Relaxation rate of a birth–death process with stimulated and spontaneous emission

A count n = 0, 1, 2, … rises by one at rate b(n) = (n + 1) (stimulated and spontaneous emission) and falls by one at rate d(n) = 0.25n(n − 1) + 3 min(n, 3) (pairwise competition + service). Bound the generator's gap Δ, with no cut-off on n.

Bounds are rounded outwards (lower ones down, upper ones up), and the constant B in Hardy's inequality is rounded up. Percentages come from the printed bounds.

For any observable f, the differences f(n+1) − f(n) decay under a tridiagonal matrix whose row n is −d(n), a(n) = b(n) + d(n+1), −b(n+1). Constants drop out, so its lowest level is Δ. A positive trial vector with successive ratios v(n) gives Chen's Barta-type bound Δ ≥ inf κ(n), κ = a(n) − d(n)/v(n−1) − b(n+1)v(n).
With v = 1, κ = 0.5n − 1 for n ≥ 3, and runs 2, 2.5, 3, 0.5, 1, 1.5, …. Its least value is at n = 3, so Δ ≥ 1/2.
With v = 9/7, κ = (7n² + 20n + 54)/126 for n ≥ 3, and runs 10/7, 97/42, 208/63, 59/42, 41/21, 47/18, …. Its least value is at n = 3, so Δ ≥ 59/42.

From π(n+1)/π(n) = b(n)/d(n+1), the equilibrium π runs 0.675, 0.225, 0.069, 0.020, 0.0066, 0.0024, …, with median 0. Hardy's inequality gives Δ ≥ 1/(4B), where B is the largest product of a tail's probability and the resistance Σ1/(πb) between it and the median. From the unrounded π, the largest is 0.325 × 1.48 for n ≥ 1. So Δ ≥ 1/(4 × 0.481) ≥ 0.519.

To force κ ≥ x, take p(n) = b(n+1)v(n) from the pivots p(n) = a(n) − x − b(n)d(n)/p(n−1):
n | b | d | a | p at x = 2.14, rounded down | at 2.15, up
0 | 1 | 0 | 4 | 1.86 | 1.85
1 | 2 | 3 | 8.5 | 3.134 | 3.107
2 | 3 | 6.5 | 13.5 | 5.137 | 5.074
3 | 4 | 10.5 | 16 | 5.684 | 5.573
4 | 5 | 12 | 19 | 6.304 | 6.084
5 | 6 | 14 | 22.5 | 7.035 | 6.544
6 | 7 | 16.5 | 26.5 | 7.942 | 6.701
7 | 8 | 19.5 | 31 | 9.217 | 5.57
8 | 9 | 23 | 36 | – | −3.313
As p(7) ≥ b(8), continue with v = 1. Then κ(8 + j) − 2.14 ≥ 0.5j + 0.86 ≥ 0, so Δ ≥ 2.14. The pivot −3.313 shows that a finite block has a level at or below 2.15, so Δ ≤ 2.15.

The same two tests, with x optimized:
pivots kept | tail v | Δ ≥ | Δ ≤ | width over the best upper bound | seconds
2 | 13/9 | 1.50 | 2.93 | 67% | 0.02
4 | 11/8 | 2.00 | 2.38 | 18% | 0.02
6 | 51/50 | 2.1379 | 2.212 | 3.5% | 0.02
8 | 1 | 2.1409 | 2.158 | 0.80% | 0.02
10 | 1 | 2.14258 | 2.1451 | 0.12% | 0.03
12 | 1 | 2.14287 | 2.14313 | 0.012% | 0.02
14 | 1 | 2.14290 | 2.14293 | 0.0014% | 0.02

So 2.14290 ≤ Δ ≤ 2.14293, a width of 0.0014% of the upper bound. Hardy reaches 24% of that bound, and v = 9/7 reaches 66%. The test function n has ⟨b⟩/Var n ≈ 1.47/0.681, about 1.01 times that bound (uncertified).